Charge transfer with three strictly correlated electrons on 9 sites of a square lattice

A finite lattice model has three electrons, at most one per site. The sites are A (0,0), B (0,1), C (0,2), D (3,0), E (3,1), F (2,2), G (3,2), H (4,3), J (3,4):

  A     D
  B     E
  C   F G
          H
        J

The Coulomb pair energy 60/r is rounded to w = 60, 42, 30, 27, 21, 20, 19, 17, 15, 15, 14, 13, 12 at squared distances r² = 1, 2, 4, 5, 8, 9, 10, 13, 16, 17, 18, 20, 25. For 0 ≤ x ≤ 0.8 the mean occupations are ρ = A 0.3, B 0.8 − x, C 0.4, D x, E 0.2, F 0.3, G x, H 0.2, J 0.8 − x. A plan is a mixture of configurations (lists of occupied sites) with these means, and V(x) is the least mean repulsion of any plan.

The pair energies are
   B  C  D  E  F  G  H  J
A 60 30 20 19 21 17 12 12
B    60 19 20 27 19 13 14
C       17 19 30 20 15 17
D          60 27 30 19 15
E             42 60 27 20
F                60 27 27
G                   42 30
H                      42

Lower bounds. For a potential u on the sites, let c be the least of repulsion minus summed u over the 84 configurations. Averaging over a plan gives V(x) ≥ c + Σ u_i ρ_i(x), a line of slope u_D + u_G − u_B − u_J. Each u below is optimal at the stated x, and a configuration that attains c is in brackets.
1. At x = 0, u = (38, 69, 42, 0, 6, 20, 14, 4, 6) has c = 86 − 113 = −27 (ABJ) and Σuρ = 96.2 − 61x, so V ≥ 69.2 − 61x.
2. At x = 0.8, u = (0, 1, 0, 19, 42, 50, 59, 15, 8) has c = 67 − 78 = −11 (ADG) and Σuρ = 33.6 + 69x, so V ≥ 22.6 + 69x.
3. Lines 1 and 2 cross at x ≈ 0.36, where u = (3, 10, 11, 3, 9, 22, 18, 0, 0) has c = 67 − 32 = 35 (ACG) and Σuρ = 21.7 + 11x, so V ≥ 56.7 + 11x.
4. Lines 1 and 3 cross at x ≈ 0.17, where u = (9, 40, 41, 0, 6, 20, 15, 5, 6) has c = 67 − 65 = 2 (ACG) and Σuρ = 64.1 − 31x, so V ≥ 66.1 − 31x.
5. Lines 2 and 3 cross at x ≈ 0.59, where u = (0, 3, 2, 13, 33, 38, 41, 11, 7) has c = 82 − 71 = 11 (AEF) and Σuρ = 29 + 44x, so V ≥ 40 + 44x.
6. Lines 1 and 4 cross at x ≈ 0.10, where u = (10, 41, 42, 0, 6, 20, 15, 5, 7) has c = 67 − 67 = 0 (ACG) and Σuρ = 66.4 − 33x, so V ≥ 66.4 − 33x.
7. Lines 3 and 4 cross at x ≈ 0.22, where u = (9, 17, 18, 0, 6, 20, 15, 5, 6) has c = 67 − 42 = 25 (ACG) and Σuρ = 36.5 − 8x, so V ≥ 61.5 − 8x.
8. Lines 3 and 5 cross at x ≈ 0.51, where u = (0, 3, 2, 9, 25, 34, 33, 3, 3) has c = 82 − 59 = 23 (AEF) and Σuρ = 21.4 + 36x, so V ≥ 44.4 + 36x.
9. Lines 2 and 5 cross at x ≈ 0.70, where u = (0, 1, 0, 15, 38, 38, 46, 14, 7) has c = 67 − 61 = 6 (ADG) and Σuρ = 28.2 + 53x, so V ≥ 34.2 + 53x.
10. Lines 3 and 7 cross at x ≈ 0.25, where u = (4, 12, 13, 4, 10, 24, 19, 0, 1) has c = 67 − 36 = 31 (ACG) and Σuρ = 26 + 10x, so V ≥ 57 + 10x.
11. Lines 3 and 8 cross at x ≈ 0.49, where u = (5, 12, 11, 5, 11, 24, 20, 0, 0) has c = 67 − 36 = 31 (ACG) and Σuρ = 24.9 + 13x, so V ≥ 55.9 + 13x.
12. Lines 5 and 9 cross at x ≈ 0.64, where u = (0, 3, 2, 13, 35, 38, 43, 13, 7) has c = 82 − 73 = 9 (AEF) and Σuρ = 29.8 + 46x, so V ≥ 38.8 + 46x.
13. Lines 2 and 9 cross at x ≈ 0.73, where u = (0, 1, 0, 15, 38, 46, 54, 14, 7) has c = 67 − 69 = −2 (ADG) and Σuρ = 30.6 + 61x, so V ≥ 28.6 + 61x.
14. Lines 9 and 12 cross at x ≈ 0.66, where u = (0, 2, 1, 14, 37, 38, 45, 14, 7) has c = 82 − 75 = 7 (AEF) and Σuρ = 29.2 + 50x, so V ≥ 36.2 + 50x.

Upper bounds. At both ends, and wherever the highest line changes, a plan attains it:
x = 0: 0.3 BFJ + 0.2 ACJ + 0.2 BCH + 0.2 BEJ + 0.1 ABJ costs 0.3·68 + 0.2·59 + 0.2·88 + 0.2·54 + 0.1·86 = 69.2.
Lines 1 and 6, x = 2.8/28 = 0.1: 0.3 BFJ + 0.2 BEJ + 0.1 ACG + 0.1 ACH + 0.1 ACJ + 0.1 BCH + 0.1 BDJ costs 0.3·68 + 0.2·54 + 0.1·67 + 0.1·57 + 0.1·59 + 0.1·88 + 0.1·48 = 63.1.
Lines 6 and 4, x = 0.3/2 = 0.15: 0.3 BFJ + 0.2 BEJ + 0.15 ACG + 0.15 ACH + 0.1 BDJ + 0.05 BCH + 0.05 CDJ costs 0.3·68 + 0.2·54 + 0.15·67 + 0.15·57 + 0.1·48 + 0.05·88 + 0.05·49 = 61.45.
Lines 4 and 7, x = 4.6/23 = 0.2: 0.2 ACG + 0.2 BEJ + 0.2 BFJ + 0.1 ACH + 0.1 BDJ + 0.1 BFH + 0.1 CDJ costs 0.2·67 + 0.2·54 + 0.2·68 + 0.1·57 + 0.1·48 + 0.1·67 + 0.1·49 = 59.9.
Lines 7 and 10, x = 4.5/18 = 0.25: 0.25 ACG + 0.2 BEJ + 0.2 BFH + 0.15 CDJ + 0.1 BDJ + 0.05 AFJ + 0.05 BFJ costs 0.25·67 + 0.2·54 + 0.2·67 + 0.15·49 + 0.1·48 + 0.05·60 + 0.05·68 = 59.5.
Lines 10 and 3, x = 0.3: 0.2 ACG + 0.2 BEJ + 0.2 BFH + 0.1 AFJ + 0.1 BDJ + 0.1 CDG + 0.1 CDJ costs 0.2·67 + 0.2·54 + 0.2·67 + 0.1·60 + 0.1·48 + 0.1·67 + 0.1·49 = 60.
Lines 3 and 11, x = 0.8/2 = 0.4: 0.3 CDG + 0.2 BEJ + 0.1 ACG + 0.1 AFH + 0.1 AFJ + 0.1 BDJ + 0.1 BFH costs 0.3·67 + 0.2·54 + 0.1·67 + 0.1·60 + 0.1·60 + 0.1·48 + 0.1·67 = 61.1.
Lines 11 and 8, x = 11.5/23 = 0.5: 0.4 CDG + 0.2 AFH + 0.2 BEJ + 0.1 AFJ + 0.1 BDG costs 0.4·67 + 0.2·60 + 0.2·54 + 0.1·60 + 0.1·68 = 62.4.
Lines 8 and 5, x = 4.4/8 = 0.55: 0.4 CDG + 0.2 AFH + 0.15 BEJ + 0.1 BDG + 0.05 AEF + 0.05 AGJ + 0.05 DFJ costs 0.4·67 + 0.2·60 + 0.15·54 + 0.1·68 + 0.05·82 + 0.05·59 + 0.05·69 = 64.2.
Lines 5 and 12, x = 1.2/2 = 0.6: 0.4 CDG + 0.1 AEF + 0.1 AFH + 0.1 AGJ + 0.1 BDG + 0.1 BEJ + 0.1 DFH costs 0.4·67 + 0.1·82 + 0.1·60 + 0.1·59 + 0.1·68 + 0.1·54 + 0.1·73 = 66.4.
Lines 12 and 14, x = 2.6/4 = 0.65: 0.4 CDG + 0.15 AEF + 0.15 AGJ + 0.15 DFH + 0.1 BDG + 0.05 BEH costs 0.4·67 + 0.15·82 + 0.15·59 + 0.15·73 + 0.1·68 + 0.05·60 = 68.7.
Lines 14 and 9, x = 2/3: 0.4 CDG + 2/15 AEF + 2/15 AGJ + 2/15 BDG + 2/15 DFH + 1/30 AEH + 1/30 EFH costs 0.4·67 + (2/15)·82 + (2/15)·59 + (2/15)·68 + (2/15)·73 + (1/30)·58 + (1/30)·96 = 1043/15.
Lines 9 and 13, x = 5.6/8 = 0.7: 0.4 CDG + 0.1 ADG + 0.1 AEF + 0.1 AGJ + 0.1 BDG + 0.1 DFH + 0.1 EFH costs 0.4·67 + 0.1·67 + 0.1·82 + 0.1·59 + 0.1·68 + 0.1·73 + 0.1·96 = 71.3.
Lines 13 and 2, x = 6/8 = 0.75: 0.4 CDG + 0.25 ADG + 0.15 EFH + 0.05 AFG + 0.05 BDG + 0.05 DFH + 0.05 EFJ costs 0.4·67 + 0.25·67 + 0.15·96 + 0.05·98 + 0.05·68 + 0.05·73 + 0.05·89 = 74.35.
x = 0.8: 0.4 CDG + 0.3 ADG + 0.2 EFH + 0.1 DFG costs 0.4·67 + 0.3·67 + 0.2·96 + 0.1·117 = 77.8.
Mixing neighbouring plans attains it in between, so V is exact throughout. Its greatest sag below its end-to-end chord is 12.43, and relative to that the largest gap was 107% with 2 lines, 22% with 3 or 4, 4.4% with 5 or 6, 3.7% with 7 or 8, 1.6% with 9 to 12 and 0.23% with 13.

At a kink two potentials are optimal, so their difference stops a combination of counts n from fluctuating:
x | slope | in every optimal plan
0.1 | −61 → −33 | n(GHJ) − 28n(AB) = −27
0.15 | −33 → −31 | n(ABCJ) = 2
0.2 | −31 → −8 | n(BC) = 1
0.25 | −8 → 10 | n(DEFG) = 1
0.3 | 10 → 11 | n(H) − n(BCF) = −1
0.4 | 11 → 13 | n(CHJ) = 1
0.5 | 13 → 36 | 23n(E) + 22n(G) + 19n(F) + 13n(D) + 12n(HJ) + 4n(A) = 35, and also n(ABC) = 1
0.55 | 36 → 44 | 2n(EGH) + n(DFJ) = 3
0.6 | 44 → 46 | n(EGH) = 1
0.65 | 46 → 50 | 2n(EG) + n(DH) − n(BC) = 2
2/3 | 50 → 53 | n(DEG) − n(BC) = 1
0.7 | 53 → 61 | n(FG) = 1
0.75 | 61 → 69 | 5n(G) + 4n(DEF) + n(HJ) = 9, and also n(DEFG) = 2
For any bias b between −61 and −33, V(x) − bx is least at x = 0.1.